A moment bootstrap for the spinless t–V model on the kagome strip at n = 1/2

Spinless fermions move on an infinite one-dimensional lattice with sites A, B, C, D and E in each cell. Each cell's bonds, with the far end's cell offset in brackets, are of three types:
  α (spokes): A–B, A–C, A–D, A–E
  β (edges): B–D, C–E
  γ (edges): D–B(1), E–C(1)
Coordination numbers are 4 for A, and 3 for B, C, D and E.

  H = Σ_bonds [−t T_ij + V q_i q_j],

with T_ij = c†_i c_j + h.c. and q_i = n_i − ½. Here t = 1 and V = 2. There are n = 1/2 fermions per site, or 5/2 per cell, and e is the ground-state energy per site. Which families of operators raise the lower bound on e most?

Bounds on e are rounded outwards (lower ones down, upper ones up), and a tiny safety margin can shift even round values. Gaps and percentages come from the rounded bounds.

For any operators O_a, the matrix ⟨O_a† O_b⟩ is positive semidefinite. The expectation values (moments) of a ground state averaged over the symmetries of H obey this. So the least energy of all symmetric moments that do, and that have the given density, is a lower bound, which a sum of squares certifies. Sites are named by position, so B1 is site B of cell 1. The equations of motion
  [c(A0), H] = −[c(B0) + c(C0) + c(D0) + c(E0)] + 2 [q(B0) + q(C0) + q(D0) + q(E0)] c(A0),
  [c(B1), H] = −[c(D0) + c(A1) + c(D1)] + 2 [q(D0) + q(A1) + q(D1)] c(B1)
suggest which O to try.

Positive density matrices on single bonds, kept throughout, give e ≥ −2.4001. At that optimum the amplitudes g = ⟨c†_i c_j⟩ around site A have Σg² = 4 × 0.500² ≈ 1.000, above Pauli's limit ⟨n⟩(1 − ⟨n⟩) = 0.500 × 0.500 ≈ 0.250. Operators are taken from windows: those of radius 0 to 7, counted in bonds, around the sites B0 D0 hold 2, 5, 11, 17, 23, 27, 33 and 37 sites. Taking as O every c_i and c†_i in the largest window gives −1.5638. With windows of radius 0, 1, 2, 3, 5 and 7 this bound is −2.4001, −1.6571, −1.5905, −1.5704, −1.5656 and −1.5638.

Upper bounds come from trial states. Uncorrelated sites, filled at random, have energy 0. A Hartree–Fock state in a quadrupled cell (densities that differ by up to 0.18 on equivalent sites) gives e ≤ −0.9662. Matrix-product states of bond dimension 16, 40 and 100 give e ≤ −0.9953, −0.9998 and −1.0006. A gap is the distance from a lower bound to −1.0006, relative to the energy 1.0006 gained over the uncorrelated sites.

Each round now tries every remaining family and keeps the best. One-site operators fill the window of radius 3, and the others that of radius 2, which has 14 bonds. Here a pair i, j is a bond; a triple i, j, k is any three connected sites; l is two bonds from i. Adjoints are included. The 5-site ρ is the density matrix of the sites A0 B0 D0 E0 B1. A ground state also has ⟨[H, O]⟩ = 0, which is tried for number-conserving O of low degree whose equation needs no new moments. Trials above a size limit were skipped. Each entry is the rise of the rounded lower bound, in percent of the distance 0.5632 from −1.5638 to the upper bound, and 0 stands for anything under 0.05.
family | new moments at first | round 1 | round 2 | round 3
{n_i, c†_i c_j} | 133 | 84.1 | 0 | 0
c_i c_j | 34 | 53.2 | 0 | 0
q_i c_j | 281 | 90.2 | kept | kept
q_i q_j | 32 | 71.0 | 0 | 0
c†_i c_j c_k | 708 | 0 | 4.4 | kept
q_i q_j c_k | 801 | 82.6 | 2.8 | not tried
c†_i c_l | 73 | 0 | 0 | 0
c_i c_l | 45 | 0 | 0 | 0
5-site ρ | 118 | 83.2 | 1.0 | 0
⟨[H, O]⟩ = 0 | 0 | no equations | 0.1 | 0.2
Once q_i c_j is in, the gain from c†_i c_j c_k grows from 0% to 4.4%. Most of what {n_i, c†_i c_j} offered in round 1 is also supplied by q_i c_j. Most of what 5-site ρ offered in round 1 is also supplied by q_i c_j.

In the ladder each row adds to those above it. The last columns are some uncertified means at one optimum. Sums and limits use their unrounded values.
added | moments | largest matrix | seconds for this solve alone | lower bound | gap | T_ij on α | q_i q_j on α | T_ij on β | q_i q_j on β | T_ij on γ | Σg² | Pauli's limit
bonds only | 8 | 2 | <0.1 | −2.4001 | 140% | 1.000 | −0.250 | 1.000 | −0.250 | 1.000 | 1.000 | 0.250
c_i | 69 | 37 | <0.1 | −1.5638 | 56% | 0.463 | −0.250 | 0.401 | −0.250 | 0.583 | 0.214 | 0.250
q_i c_j | 350 | 65 | 0.3 | −1.0557 | 5.5% | 0.424 | −0.086 | 0.356 | −0.065 | 0.631 | 0.180 | 0.242
c†_i c_j c_k | 1334 | 113 | 2 | −1.0309 | 3.0% | 0.429 | −0.079 | 0.364 | −0.064 | 0.615 | 0.184 | 0.240
⟨[H, O]⟩ = 0 | 1334 | 113 | 2 | −1.0297 | 2.9% | 0.430 | −0.075 | 0.371 | −0.063 | 0.624 | 0.185 | 0.239

From the bound −1.0297 after round 3, leaving out q_i c_j costs 0.5278; c_i costs 0.1681; c†_i c_j c_k costs 0.0255; ⟨[H, O]⟩ = 0 costs 0.0012.

The gap 0.0291 of the best bound splits among the terms of H by the difference of their uncertified means:
term | coefficient per site | mean in the bound | in the best trial state | part of the gap
T_ij on α bonds | −0.8 | 0.4297 | 0.4291 | 0.0005
q_i q_j on α bonds | 1.6 | −0.0752 | −0.0709 | 0.007
T_ij on β bonds | −0.4 | 0.3714 | 0.3752 | −0.002
q_i q_j on β bonds | 0.8 | −0.0634 | −0.0559 | 0.006
T_ij on γ bonds | −0.4 | 0.6241 | 0.6118 | 0.005
q_i q_j on γ bonds | 0.8 | −0.1460 | −0.1306 | 0.012

Result: −1.0297 ≤ e ≤ −1.0006, a gap of 2.9%. The best mean-field energy found, −0.9662, is too high by 0.0344 to 0.0635.